Exactly solvable pieces for the spin-1 Heisenberg model on the J₁–J₂ face-centred cubic lattice, J = (1, 2/3)

Spins 1 sit on the infinite J₁–J₂ face-centred cubic lattice. Its 3D cell has one site (A), and A(1,0,0) is A shifted by (1,0,0) cells. Each cell's nine bonds form two symmetry classes:
class 1, J₁ = 1: A–A(1,0,0), A–A(0,1,0), A–A(0,0,1), A–A(1,−1,0), A–A(1,0,1), A–A(0,1,1) (first neighbours, making a connected net)
class 2, J₂ = 2/3: A–A(1,1,1), A–A(1,−1,1), A–A(1,−1,−1) (second neighbours, making separate nets)
H = Σ J Sᵢ·Sⱼ counts each bond once, with ħ = 1. Bound the ground-state energy per site, e.

Decimal bounds are rounded outwards (lower ones down, upper ones up). Gaps and percentages come from the printed numbers.

Let cₖ be the mean of ⟨S·S⟩ over class k. The classes have 6 and 3 bonds per site, so e = 6c₁ + 2c₂. An operator inequality on a small piece, averaged over its symmetry copies, constrains c₁ and c₂ in any state. Minimizing e under such constraints gives a lower bound. A piece's sites are numbered as listed, and a sum of spins shares its letter with its quantum number.

Single bonds allow −2 ≤ c₁, c₂ ≤ 1, so e ≥ −16, with the optimum c = (−2, −2).

Stars.
(a) On the twelve-arm star {A, A(1,0,0), A(−1,0,0), A(0,1,0), A(0,−1,0), A(0,0,1), A(0,0,−1), A(1,−1,0), A(−1,1,0), A(1,0,1), A(−1,0,−1), A(0,1,1), A(0,−1,−1)}, K = S₂+…+S₁₃ and T = S₁+K give S₁·K = (1/2)T(T+1) − (1/2)K(K+1) − 1, with minimum −13 at (K, T) = (12, 11) (next −12 at (11, 10), then −11 at (10, 9)). Its twelve bonds of class 1 give 12c₁ ≥ −13, which the last optimum's −24 violates.
(b) On the 18-arm star {A, A(1,0,0), A(−1,0,0), A(0,1,0), A(0,−1,0), A(0,0,1), A(0,0,−1), A(1,−1,0), A(−1,1,0), A(1,0,1), A(−1,0,−1), A(0,1,1), A(0,−1,−1), A(1,1,1), A(1,−1,1), A(1,−1,−1), A(−1,1,1), A(−1,1,−1), A(−1,−1,−1)}, K = S₂+…+S₁₉ and T = S₁+K give S₁·K = (1/2)T(T+1) − (1/2)K(K+1) − 1, with minimum −19 at (K, T) = (18, 17) (next −18 at (17, 16), then −17 at (16, 15)). Its twelve class-1 and six class-2 bonds give 12c₁ + 6c₂ ≥ −19, which the last optimum's −36 violates.
By (a) and (b), e = (1/6)(12c₁) + (1/3)(12c₁ + 6c₂) ≥ −13/6 − 19/3 = −17/2, now at c = (−13/12, −1).

Simplices.
(c) On the 6-site simplex {A, A(1,0,0), A(0,0,−1), A(1,−1,0), A(0,−1,−1), A(1,−1,−1)}, T = S₁+…+S₆ gives (the sum of all pairs' products among S₁, S₂, S₃, S₄, S₅, S₆) = (1/2)T(T+1) − 6, with minimum −6 at T = 0 (next −5 at 1, then −3 at 2). Its twelve class-1 and three class-2 bonds give 12c₁ + 3c₂ ≥ −6, which the last optimum's −16 violates.
The new optimum also rests on a piece of an earlier kind.
(d) On the six-arm star {A, A(1,1,1), A(1,−1,1), A(1,−1,−1), A(−1,1,1), A(−1,1,−1), A(−1,−1,−1)}, K = S₂+…+S₇ and T = S₁+K give S₁·K = (1/2)T(T+1) − (1/2)K(K+1) − 1, with minimum −7 at (K, T) = (6, 5) (next −6 at (5, 4), then −5 at (4, 3)). Its six bonds of class 2 give 6c₂ ≥ −7, which the last optimum's −6 satisfies.
By (d) and (c), e = (1/12)(6c₂) + (1/2)(12c₁ + 3c₂) ≥ −7/12 − 3 = −43/12, now at c = (−5/24, −7/6).

Complete multipartite pieces.
(e) On the square {A, A(2,0,0), A(1,1,1), A(1,−1,−1)} (opposite corners first), K = S₁+S₂, L = S₃+S₄ and T = K+L give K·L = (1/2)T(T+1) − (1/2)L(L+1) − (1/2)K(K+1), with minimum −6 at (K, L, T) = (2, 2, 0) (next −5 at (2, 2, 1)). Its four bonds of class 2 give 4c₂ ≥ −6, which the last optimum's −14/3 satisfies.
They gain nothing, as c = (−5/24, −7/6) still satisfies all 13 inequalities kept for these pieces. The others aren't listed here.

Pieces with weighted inner bonds gain nothing, as c = (−5/24, −7/6) still satisfies all 235 inequalities kept for these pieces, which aren't listed here.

Trial states give upper bounds.
Put A up, reversing with each step along the third axis. Then 3 of 6 and 3 of 3 bonds are antiparallel, so c = (0, −1) and e ≤ −2.
On each antiparallel bond, with i up and j down, now apply exp(−2iθ SˣᵢSʸⱼ), and write s = sin θ, u = cos θ. These gates commute, and a partner of spin S shortens a site's mean spin by u^(2S). Summing 2S over a site's partners gives m = 24. With g = uᵐ⁻¹, a gated bond's ⟨S·S⟩ is multiplied by gᵢgⱼ + s(gᵢ + gⱼ), and any other's by u^(2S) for each partner that its ends don't share:
  c₁ = (1/2)u²⁴ − (1/2)u⁴⁶ − su²³
  c₂ = −u⁴⁶ − 2su²³
At s = 0.06, c ≈ (−0.03894, −1.03552) and e ≤ −2.3046.

Each row keeps the pieces above it, except in the last column. Gaps run from the exact fractions above to the −2.3046 of the gated state, relative to its magnitude.
pieces added | inequalities kept for these pieces (the strongest for each left side) | e ≥ | gap | e ≥ from these and single bonds
single bonds | 4 | −16.0000 | 594% | −16.0000
stars | 4 | −8.5000 | 269% | −8.5000
simplices | 4 | −3.5834 | 55% | −4.0000
complete multipartite pieces | 13 | −3.5834 | 55% | −5.7273
pieces with weighted inner bonds | 235 | −3.5834 | 55% | −3.7778
The last column also rests on:
  11c₁ + 2c₂ ≥ −8, from equal weights on the complete multipartite graph of 1 + 1 + 2 + 2 sites {A, A(1,−1,0), A(1,0,0), A(0,−1,0), A(1,0,1), A(0,−1,−1)}
  7c₁ + 4c₂ ≥ −7, from weights 1 (1–2, 1–3, 1–4, 1–5, 1–6, 2–3, 2–4, 2–5, 2–6, 3–4, 5–6) on the 6-site piece {A, A(1,0,0), A(0,1,1), A(1,1,1), A(0,−1,−1), A(1,−1,−1)}
  28c₁ + 7c₂ ≥ −14, from weights 3 (3–4, 3–5, 3–6, 4–5, 4–6, 5–6), 2 (1–3, 1–4, 1–5, 1–6, 2–3, 2–4, 2–5, 2–6) and 1 (1–2) on the 6-site simplex {A, A(1,0,0), A(0,1,0), A(1,0,1), A(0,1,1), A(1,1,1)}
  for simplices, e = (1/2)c₂ + (1/2)(12c₁ + 3c₂) ≥ −1 − 3 = −4
  for complete multipartite pieces, e = (5/22)(4c₂) + (6/11)(11c₁ + 2c₂) ≥ −15/11 − 48/11 = −63/11
  for pieces with weighted inner bonds, e = (2/9)(7c₁ + 4c₂) + (10/63)(28c₁ + 7c₂) ≥ −14/9 − 20/9 = −34/9
Of the inequalities kept in all rows together, 248 aren't printed above, as no bound in the table needs them.

So −3.5834 ≤ e ≤ −2.3046. The gated state leaves slack 0.7869 in (d) and 2.4262 in (c). Multiplied by 1/12 and 1/2, that is 5% and 95% of the gap of 1.2788. With e ≤ −2.3046, single bonds and the lettered inequalities force −0.750 ≤ c₁ ≤ 0.005; c₂ ≥ −1.167.

Varying J₂ alone also uses:
  44c₁ + 2c₂ ≥ −26, from weights 10 (1–2), 4 (1–3, 1–4, 1–5, 1–6, 2–3, 2–4, 2–5, 2–6) and 1 (3–5, 3–6, 4–5, 4–6) on the 6-site piece {A, A(1,0,0), A(0,1,0), A(1,−1,0), A(0,0,−1), A(1,0,1)}
  58c₁ ≥ −36, from weights 6 (1–2, 3–4, 5–6) and 5 (1–3, 1–4, 1–5, 1–6, 2–3, 2–4, 2–5, 2–6) on the 6-site piece {A, A(1,0,0), A(0,1,0), A(0,0,−1), A(1,−1,0), A(1,0,1)}
  51c₁ + 9c₂ ≥ −26, from weights 4 (1–2, 1–3, 2–3, 5–6, 5–7, 6–7) and 3 (1–4, 1–5, 1–6, 1–7, 2–4, 2–5, 2–6, 2–7, 3–4, 3–5, 3–6, 3–7) on the 7-site piece {A, A(1,0,0), A(0,1,0), A(0,0,−1), A(1,0,1), A(0,1,1), A(1,1,1)}
The bound is then a broken line:
J₂ | optimal c | e ≥
0 to 1/11 | (−18/29, 19/29) | −108/29 + (57/29)J₂
1/11 to 6/17 | (−13/21, 13/21) | −26/7 + (13/7)J₂
6/17 to 1/2 | (−8/15, 2/15) | −16/5 + (2/5)J₂
1/2 to 2 | (−5/24, −7/6) | −5/4 − (7/2)J₂